H at 1 bohr from a dielectric: a lower bound from the local energy, built term by term

An electron is kept in z > 0 by a hard wall, and is at distance b from a nucleus B of charge 1, fixed on the z axis at z = 1. Its distance from B's mirror image A is a. The medium behind the wall gives each charge an image of −0.5 times that charge. E is the ground-state energy. In atomic units, without the constant Coulomb energy between A and B,
  H = −∇²/2 + V, with V = 1/(2a) − 1/b − 1/(8z).
A large variational calculation gives E ≈ −0.229051 (computed), and the continuum starts at −0.0078125. The task is to prove a lower bound without a basis set.

Use the prolate spheroidal coordinates λ = (a + b)/2 and μ = (a − b)/2, and let p = λ² − μ², so that λ ≥ 1, 0 ≤ μ ≤ 1 and V = −1/(8λμ) − λ/(2p) − 3μ/(2p). The lowest state is unique and has no nodes, so it is a function of λ and μ. With Δ = ∇²,
  |∇λ|² = (λ² − 1)/p, |∇μ|² = (1 − μ²)/p, ∇λ·∇μ = 0, Δλ = 2λ/p, Δμ = −2μ/p.

The local energy of φ = exp(−S) is
  W = Hφ/φ = V + ΔS/2 − |∇S|²/2.
For any state ψ of this form, integration by parts gives ⟨ψ|H − W|ψ⟩ = ∫|∇ψ − ψ∇φ/φ|²/2 ≥ 0, so E ≥ inf W (Barta's inequality). Here S must be finite inside the region. It may have cusps, but no kink across a surface, which would add a delta function to W. W is concave in the coefficients of S, so optimizing them is a convex problem with one constraint for each configuration, and only a few constraints are active. Adding a multiple of f to S changes W at the rate Δf/2 − ∇S·∇f. It can raise the best bound by at most its coefficient times the sum of these rates, weighted by the active constraints' Lagrange multipliers. Limits are for ε → 0⁺. Where W diverges, the constraint is that its leading coefficient is not negative, and the rates are those of that coefficient. The rates use the printed coefficients. Multipliers and optimized values are only computed. The multipliers add up to 1, apart from those where W diverges, and negligible ones are left out. “Proved” means that W ≥ the bound, with its denominators cleared, was verified rigorously for all configurations by Bernstein subdivision. Proved bounds are rounded down, and the gaps and their percentages come from the bounds and E as printed.

Start with S = αλ + βμ + γ ln(λμ), for which
  W = −γ(λ² − 1)/(2λ²p) − γ(1 − μ²)/(2μ²p) − 1/(8λμ) + (2α − 1)λ/(2p) − (2β + 3)μ/(2p) − (γ/λ + α)²(λ² − 1)/(2p) − (1 − μ²)(γ/μ + β)²/(2p).
With γ = −0.14, β = −1.04 and α = 0.96, E ≥ −0.54 is proved, which leaves a gap of 0.31 to the computed E.
At the optimum, the active constraints are:
  (1) λ = 1/ε + 1, μ = ε (far away): W → −α²/2 − γ²/2 − γ/2 − 1/8, multiplier 0.66
  (2) λ = 1, μ = 0.59 (between A and B, 0.41 from B): multiplier 0.34
  (3) λ = 1 + ε, μ = 1 (at B): εW → α/2 − β/2 − 1, multiplier 0.26
Constraint (2) lies on λ = 1, where
  W = −γ/(2μ²) − 1/(8μ) + (2α − 1)/(2(1 − μ²)) − (2β + 3)μ/(2(1 − μ²)) − (γ/μ + β)²/2.

Each new term comes from a scan of simple ones, with constants sized from the variational wave function. Every candidate in turn is added, with all the coefficients roughly optimized, and one is picked by how much of the gap it closes, with a penalty for a long Δf. The other candidates shown are sampled afterwards, favouring those that gain, but leaving out any that beat it or nearly tie. Pairs of the candidates shown are tried too, though some may be skipped. A pair is kept only if it looks clearly better than those tried that include the term picked and have no tiny coefficient. The search also tries dropping a term that it added earlier, or changing any constant in it. These tries are reported only when they are adopted.

Round 1. About 55 candidates are tried for a term δf, including these:
  f = λμ/(2 + λμ), Δf = −4/(2 + λμ)³.
  f = 1/(1.5 + μ), Δf = (2μ/(1.5 + μ)² + 2(1 − μ²)/(1.5 + μ)³)/p.
  f = ln(λ), Δf = (1/λ² + 1)/p.
  f = λμ⁴, Δf = 6λ(2μ² − 3μ⁴)/p.
With all the coefficients optimized again:
  f | rates at (1), (2), (3) | weighted sum | best δ | bound
  λμ/(2 + λμ) | −0.043, 0.27, 0 | 0.063 | 5.1 | −0.38
  1/(1.5 + μ) | 0, 0.024, 0.08 | 0.029 | 1.6 | −0.51
  ln(λ) | 0, 1.5, 0.5 | 0.64 | 0.71 | −0.28
  λμ⁴ | 0, 2.6, −1.5 | 0.49 | no gain (meaning under about 1% of what is left to gain)
Keep ln(λ), so that S = αλ + βμ + γ ln(λμ) + δ ln(λ).
With δ = 0.7, γ = −0.66, β = −0.62 and α = 0.69, E ≥ −0.282 is proved, which leaves a gap of 0.053.
At the optimum, the active constraints are:
  (1) λ = 2.71, μ = 0.33 (2.4 from B): multiplier 0.87
  (2) λ = 1.23, μ = 1 (on the axis, 0.23 from B): multiplier 0.13
Constraint (2) lies on μ = 1, where
  W = −(γ + δ)/(2λ²) − 1/(8λ) − (2β − 2δ + 3)/(2(λ² − 1)) + (2α − 1)λ/(2(λ² − 1)) − (γ/λ + δ/λ + α)²/2.

Round 2. About 55 candidates are tried for a term ηf, including these:
  f = 1/(5 + λ − μ), Δf = −10/((5 + λ − μ)³(λ − μ)).
  f = λμ³, Δf = 2λ(3μ − 5μ³)/p.
  f = ln(5 + λ²μ²), Δf = −2(λ²μ² − 5)/(5 + λ²μ²)².
  f = μ⁴/λ², Δf = 6(2μ²/λ² − μ⁴/λ⁴ − 3μ⁴/λ²)/p.
  f = ln(0.5 + λμ), Δf = (μ² − λ²)/(p(0.5 + λμ)²).
  f = μ²/λ, Δf = 2(1/λ − μ²/λ³ − 3μ²/λ)/p.
With all the coefficients optimized again:
  f | rates at (1), (2) | weighted sum | best η | bound
  1/(5 + λ − μ) | 0.0120, −0.126 | −0.0059 | −4.6 | −0.262
  λμ³ | 0.57, −5.5 | −0.22 | −0.030 | −0.276
  ln(5 + λ²μ²) | 0.33, −0.19 | 0.26 | 0.092 | −0.260
  μ⁴/λ² | 0.017, −5.6 | −0.71 | −0.034 | −0.270
  ln(0.5 + λμ) | 0.22, −0.58 | 0.12 | 0.32 | −0.252
  μ²/λ | 0.12, −3.7 | −0.38 | −0.084 | −0.266
Keep ln(0.5 + λμ), so that S = αλ + βμ + γ ln(λμ) + δ ln(λ) + η ln(0.5 + λμ).
With η = 0.3, δ = 0.75, γ = −0.9, β = −0.625 and α = 0.657, E ≥ −0.253 is proved, which leaves a gap of 0.024.
At the optimum, the active constraints are:
  (1) λ = 1.84, μ = 1 (on the axis, 0.84 from B): multiplier 0.55
  (2) λ = 4.13, μ = 0.34 (3.8 from B): multiplier 0.36
  (3) λ = 1, μ = 0.4 (between A and B, 0.60 from B): multiplier 0.09

Round 3. About 50 candidates are tried for a term ζf, including these:
  f = ln(2 + λ²μ²), Δf = −2(λ²μ² − 2)/(2 + λ²μ²)².
  f = μ³, Δf = 6(μ − 2μ³)/p.
  f = ln(1 + λ + μ), Δf = (2(λ − μ)/(1 + λ + μ) + (μ² − λ²)/(1 + λ + μ)²)/p.
  f = 1/(3 + μ), Δf = (2μ/(3 + μ)² + 2(1 − μ²)/(3 + μ)³)/p.
  f = ln(10 + λ²), Δf = (2(3λ² − 1)/(10 + λ²) + 4(λ² − λ⁴)/(10 + λ²)²)/p.
  f = λμ², Δf = 2(λ − 2λμ²)/p.
  f = μ⁴/λ².
With all the coefficients optimized again:
  f | rates at (1), (2), (3) | weighted sum | best ζ | bound
  ln(2 + λ²μ²) | −0.53, 0.25, 1.3 | −0.085 | −0.040 | −0.2495
  μ³ | −1.3, 0.094, 2.2 | −0.48 | −0.035 | −0.2417
  ln(1 + λ + μ) | −0.13, −0.068, 1.3 | 0.021 | 0.30 | −0.2471
  1/(3 + μ) | 0.026, −0.0091, −0.15 | −0.0025 | −4.9 | −0.2400
  ln(10 + λ²) | 0.0555, −0.130, 0.216 | 0.0032 | 0.45 | −0.2515
  λμ² | −1.5, 0.50, 2.8 | −0.39 | −0.019 | −0.2473
  μ⁴/λ² | −0.255, 0.00348, 1.43 | −0.010 | no gain
Keep 1/(3 + μ), so that S = αλ + βμ + γ ln(λμ) + δ ln(λ) + η ln(0.5 + λμ) + ζ/(3 + μ).
With ζ = −5, η = 0.26, δ = 0.87, γ = −1, β = −0.842 and α = 0.63, E ≥ −0.2403 is proved, which leaves a gap of 0.011.
At the optimum, the active constraints are:
  (1) λ = 1.72, μ = 0.86 (0.86 from B): multiplier 0.58
  (2) λ = 5.58, μ = 0.24 (5.3 from B): multiplier 0.37
  (3) λ = 1, μ = 0.45 (between A and B, 0.55 from B): multiplier 0.05
  (4) λ = 1, μ = ε (at the wall, between A and B, 1.0 from B): ε²W → −γ²/2 − γ/2, multiplier 0.099

Round 4. Try other constants in the term ln(0.5 + λμ), written as ln(k + λμ):
  k = 0.2: −0.2492
  k = 1: −0.2382
  k = 3: −0.2374
Keep k = 3, so that S = αλ + βμ + γ ln(λμ) + δ ln(λ) + η ln(3 + λμ) + ζ/(3 + μ).
With ζ = −8, η = 0.35, δ = 0.94, γ = −0.97, β = −0.992 and α = 0.628, E ≥ −0.2377 is proved, which leaves a gap of 0.0086.
At the optimum, the active constraints are:
  (1) λ = 2.01, μ = 0.89 (1.1 from B): multiplier 0.78
  (2) λ = 1/ε + 1, μ = 0.93ε (far away): multiplier 0.14
  (3) λ = 1, μ = 0.44 (between A and B, 0.56 from B): multiplier 0.08

Round 5. About 45 candidates are tried for a term κf, including these:
  f = 1/(1.3 − μ), Δf = (2(1 − μ²)/(1.3 − μ)³ − 2μ/(1.3 − μ)²)/p.
  f = λμ⁴.
  f = μ/(3 + λ), Δf = (−2μ/(3 + λ) − 2λμ/(3 + λ)² + 2μ(λ² − 1)/(3 + λ)³)/p.
  f = μ⁴/λ, Δf = 2(6μ²/λ − μ⁴/λ³ − 10μ⁴/λ)/p.
  f = ln(0.5 + λμ).
  f = μ²/(3 + λ), Δf = (2(1 − 3μ²)/(3 + λ) − 2λμ²/(3 + λ)² + 2μ²(λ² − 1)/(3 + λ)³)/p.
  f = 1/(1.1 − μ), Δf = (2(1 − μ²)/(1.1 − μ)³ − 2μ/(1.1 − μ)²)/p.
With all the coefficients optimized again:
  f | rates at (1), (2), (3) | weighted sum | best κ | bound
  1/(1.3 − μ) | −0.17, 0, 4.1 | 0.20 | no gain
  λμ⁴ | −0.44, 0, 1.8 | −0.20 | −0.0028 | −0.2370
  μ/(3 + λ) | −0.030, 0, 0.43 | 0.011 | 1.1 | −0.2317
  μ⁴/λ | −0.032, 0, 1.8 | 0.12 | 0.019 | −0.2359
  ln(0.5 + λμ) | −0.263, 0.423, 2.01 | 0.015 | 0.062 | −0.2371
  μ²/(3 + λ) | −0.046, 0, 0.65 | 0.016 | 0.39 | −0.2327
  1/(1.1 − μ) | 2.7, 0, 7.8 | 2.7 | no gain
Keep μ/(3 + λ), so that S = αλ + βμ + γ ln(λμ) + δ ln(λ) + η ln(3 + λμ) + ζ/(3 + μ) + κμ/(3 + λ).
With κ = 1.1, ζ = −7.3, η = 0.56, δ = 0.943, γ = −0.986, β = −1.2368 and α = 0.6254, E ≥ −0.2318 is proved, which leaves a gap of 0.0027.

In all, S = 0.6254λ − 1.2368μ − 0.986 ln(λμ) + 0.943 ln(λ) + 0.56 ln(3 + λμ) − 7.3/(3 + μ) + 1.1μ/(3 + λ)
gives E ≥ −0.2318. The gap is 0.88% of the first one, and 1.2% of the binding energy. Optimized, all the terms give −0.2317, and leaving out one that was added earlier would give:
  without ln(λ): −0.400
  without ln(3 + λμ): −0.256
  without 1/(3 + μ): −0.2458